Rydberg blockade on a 9-site patch of the kagome lattice, at detuning Δ = 1.5

9 atoms sit on a triangular grid of spacing 1 (dots are empty):
   1   .
 2   3   4
   .   5
 6   7   8
   9   .
A radius of 1.3 blockades 12 pairs: 1–2, 1–3, 2–3, 3–4, 3–5, 4–5, 5–7, 5–8, 6–7, 6–9, 7–8, 7–9. No such pair may be doubly excited. In units of half the Rabi frequency, H = −Σ σˣᵢ − Δk on the allowed configurations, where k counts excited atoms and Δ = 1.5. Bound the lowest energy E₀.

Bounds, including those on Hψ/ψ, ⟨k⟩ and the cliques' levels, are rounded outwards (lower ones down, upper ones up). Widths come from the printed bounds.

Keeping the blockade only inside the cliques {1,2,3}, {4,5}, {6,7,9}, {8} enlarges the space, which can only lower the energy. Each clique is then a superatom whose drive grows as √size, with lowest level −(1.5 + √(2.25 + 4×3))/2 > −2.638, −(1.5 + √(2.25 + 4×2))/2 > −2.351 and −(1.5 + √(2.25 + 4×1))/2 = −2, so E₀ ≥ −2×2.638 − 2.351 − 2 = −9.627.

Off-diagonal elements are ≤ 0, so E₀ ≥ min Hψ/ψ for any ψ > 0 (Barta). The N(k) configurations with k excitations leave at most F(k) atoms free to be excited. Take ψ = 1.08ᵏ. Then Hψ/ψ (last column) is lowest for an excited set that leaves the most free:
k | N | such a set | its free atoms | F | −k/1.08 − 1.5k − 1.08F ≥
0 | 1 | {} | {1…9} | 9 | −9.72
1 | 9 | {1} | {4…9} | 6 | −8.91
2 | 24 | {1,4} | {6,7,8,9} | 4 | −9.18
3 | 20 | {1,4,8} | {6,9} | 2 | −9.44
4 | 4 | {1,4,6,8} | {} | 0 | −9.71
So this ψ gives E₀ ≥ −9.72. From above, ψ = 1.4ᵏ weights the rows by N×1.96ᵏ ≈ 1, 17.6, 92.2, 151, 59.0. The unrounded weights give ⟨k⟩ ≥ 2.777, so E₀ ≤ −(1.5 + 2/1.4)⟨k⟩ ≤ −8.13.

Now let ψ be any function of k. Barta gives E₀ ≥ −9.41 if every ratio r(k) = ψ(k+1)/ψ(k) has F(k)r(k) ≤ 9.41 − 1.5k − k/r(k−1). Rounding each down:
  r(0) = 9.41/9 → 1.0455
  r(1) = (9.41 − 1.5 − 1/1.0455)/6 → 1.1589
  r(2) = (9.41 − 3 − 2/1.1589)/4 → 1.171
  r(3) = (9.41 − 4.5 − 3/1.171)/2 → 1.174
and finally 9.41 − 6 − 4/1.174 ≈ 0.0028 ≥ 0. This is a tridiagonal eigenproblem with squared off-diagonals (k+1)F(k) = 9, 12, 12, 8. Rayleigh's upper bound replaces F(k) by its mean (k+1)N(k+1)/N(k), giving 9, 2²×24/9 ≈ 10.7, 3²×20/24 ≈ 7.50, 4²×4/20 ≈ 3.20.

Or each excited atom brings its own factor:
atoms | neighbours | factor | true occupation ≈
1, 2, 6, 9 | 1: {2,3} | 1.17 | 0.36
4, 8 | 4: {3,5} | 1.61 | 0.76
3, 7 | 3: {1,2,4,5} | 0.34 | 0.01
5 | 5: {3,4,7,8} | 0.37 | 0.01
Of the 58 configurations, none is worse than the first of these three:
  {1,4,6,8} excited, none free: −6 − 2/1.17 − 2/1.61 ≥ −8.952
  none excited, all free: −4×1.17 − 2×0.34 − 2×1.61 − 0.37 ≥ −8.950
  {1,4,8} excited, {6,9} free: −4.5 − 1/1.17 − 2/1.61 − 2×1.17 ≥ −8.937
So E₀ ≥ −8.952, against −9.72 with one factor.

Barta's and Rayleigh's bounds, each optimized separately, with parameters counted after symmetry and widths relative to the 2.76124 that driving provably gains below −6:
  ψ(k), from the two tridiagonal eigenvalues (4 parameters): [−9.4091, −8.2114], 43%
  a factor per excited atom (4 parameters): [−8.9478, −8.7588], 6.8%
  × a function of k (7 parameters): [−8.8236, −8.7598], 2.3%
  × a factor per free atom (9 parameters): [−8.7668, −8.7612], 0.20%
  × pair factors at distance 2 in the blockade graph (12 parameters): [−8.76195, −8.76124], 0.026%
  eigenvector (all 58 configurations): [−8.76125, −8.76124]

Eigenvectors also give E₀ ≥ −8.0356 at Δ = 1.25 and −9.5256 at 1.75. By concavity in Δ, the ground state's ⟨k⟩ lies between 4(8.76124 − 8.0356) = 2.90256 and 4(9.5256 − 8.76124) = 3.05744.